The ground-state spin of V₁₄ as a ring of 7 with a dangling site on each vertex

All 14 sites are V⁴⁺ (s = 1/2). H = Σ J Sᵢ·Sⱼ over 14 bonds (model values, cm⁻¹):
J = 60 on 1–8, 2–9, 3–10, 4–11, 5–12, 6–13, 7–14
J = 20 on 1–2, 1–7, 2–3, 3–4, 4–5, 5–6, 6–7
Without diagonalizing, which total spin from 0 to 7 has the least energy E(S)? M is the total Sᶻ.

Bounds are rounded outwards (lower ones down, upper ones up). Differences and the percentage come from the printed bounds.

Lieb–Mattis fails on the loop 1–2–3–4–5–6–7–1, with its 7 antiferromagnetic bonds. A best collinear state turns 2, 4, 6, 7, 8, 10, 12 down and frustrates 6–7, for an energy −140 + 2×5 = −130 and |M| = 0.

S(A) sums the spins on the sites A, and a ⊗ b → c gives the sizes of two spins and of their sum. In a coupled state Sᵢ acts as gᵢS(A) (projection theorem), with g = 1 at first. Joining A to B adds the energy K times the product S(A)·S(B), where K = Σ J gᵢgⱼ over the bonds between them:
  S₆ with S₁₃, 1/2 ⊗ 1/2 → 0: product (0 − 0.75 − 0.75)/2 = −0.75, K = 60, energy −45.
  S₅ with S₁₂, 1/2 ⊗ 1/2 → 0: product (0 − 0.75 − 0.75)/2 = −0.75, K = 60, energy −45.
  S₃ with S₁₀, 1/2 ⊗ 1/2 → 0: product (0 − 0.75 − 0.75)/2 = −0.75, K = 60, energy −45.
  S₁ with S₈, 1/2 ⊗ 1/2 → 0: product (0 − 0.75 − 0.75)/2 = −0.75, K = 60, energy −45.
  S₄ with S₁₁, 1/2 ⊗ 1/2 → 0: product (0 − 0.75 − 0.75)/2 = −0.75, K = 60, energy −45.
  S₇ with S₁₄, 1/2 ⊗ 1/2 → 0: product (0 − 0.75 − 0.75)/2 = −0.75, K = 60, energy −45.
  S₂ with S₉, 1/2 ⊗ 1/2 → 0: product (0 − 0.75 − 0.75)/2 = −0.75, K = 60, energy −45.
So min E ≤ −7×45 = −315, with S = 0. A matrix-product state certifies E(0) ≤ −319.72. Any sector with a lower bound above that is out.

Split H − 50M into solvable pieces and their symmetry images, whose minima add up to a lower bound. M′ is a piece's own M:
  50 S₁·S₈ − 50M′ is least at 1/2 ⊗ 1/2 → 0: 50×(−0.75) − 50×0 = −37.5; likewise S₂·S₉, S₃·S₁₀, S₄·S₁₁, S₅·S₁₂, S₆·S₁₃ and S₇·S₁₄
  10 S₁·S(2,7,8) is least at 1/2 ⊗ 3/2 → 1: 10×(−1.25) = −12.5 [7 images]
Bonds in several pieces get their full J: 2×10 = 20 on 1–2; 50 + 10 = 60 on 1–8 (and bonds equivalent by symmetry). The pieces' fields total 50 on every site. The sum is −7×37.5 − 7×12.5 = −350, so at M = S, E(S) ≥ −350 + 50S. That reaches −319.72 at S ≈ 0.61, and excludes S ≥ 1.

A moment bound minimizes ⟨H⟩ requiring only ⟨O†O⟩ ≥ 0 for spin polynomials O of a given degree (at degree 3, scalars and vectors on connected sites), and that S² acts as S(S+1) in the moments used. Optimality adds two facts about a sector's lowest state: ⟨[H, Sᵢ·Sⱼ×Sₖ]⟩ = 0, and ⟨[O, [H, O]]⟩ ≥ 0 for O = Σ c Sᵢ·Sⱼ. Certified bounds on E(S) (costs are for S = 0):
S | multiplets | degree 1 (10 moments, <0.1 s) ≥ | degree 2 (250, 0.2 s) ≥ | + optimality (250, 0.4 s) ≥ | + degree 3 (380, 0.5 s) ≥ | trial ≤
0 | 429 | −409.61 | −319.74 | −319.73 | −319.73 | −319.72
1 | 1001 | −400.92 | −276.34 | −273.64 | −271.33 | −270.25
The spins not listed are already excluded.

E(0) is enclosed to 0.01 cm⁻¹ (0.0031% of 319.72). So the ground state has S = 0, as the collinear state suggests. The lowest level of another spin lies between −271.33 + 319.72 = 48.39 and −270.25 + 319.73 = 49.48 cm⁻¹ higher.

Uncertified, symmetrized ⟨Sᵢ·Sⱼ⟩ at S = 0 in the last relaxation (trial state in brackets), for one bond of each symmetry class: −0.07 (−0.07) on 1–2, −0.74 (−0.74) on 1–8.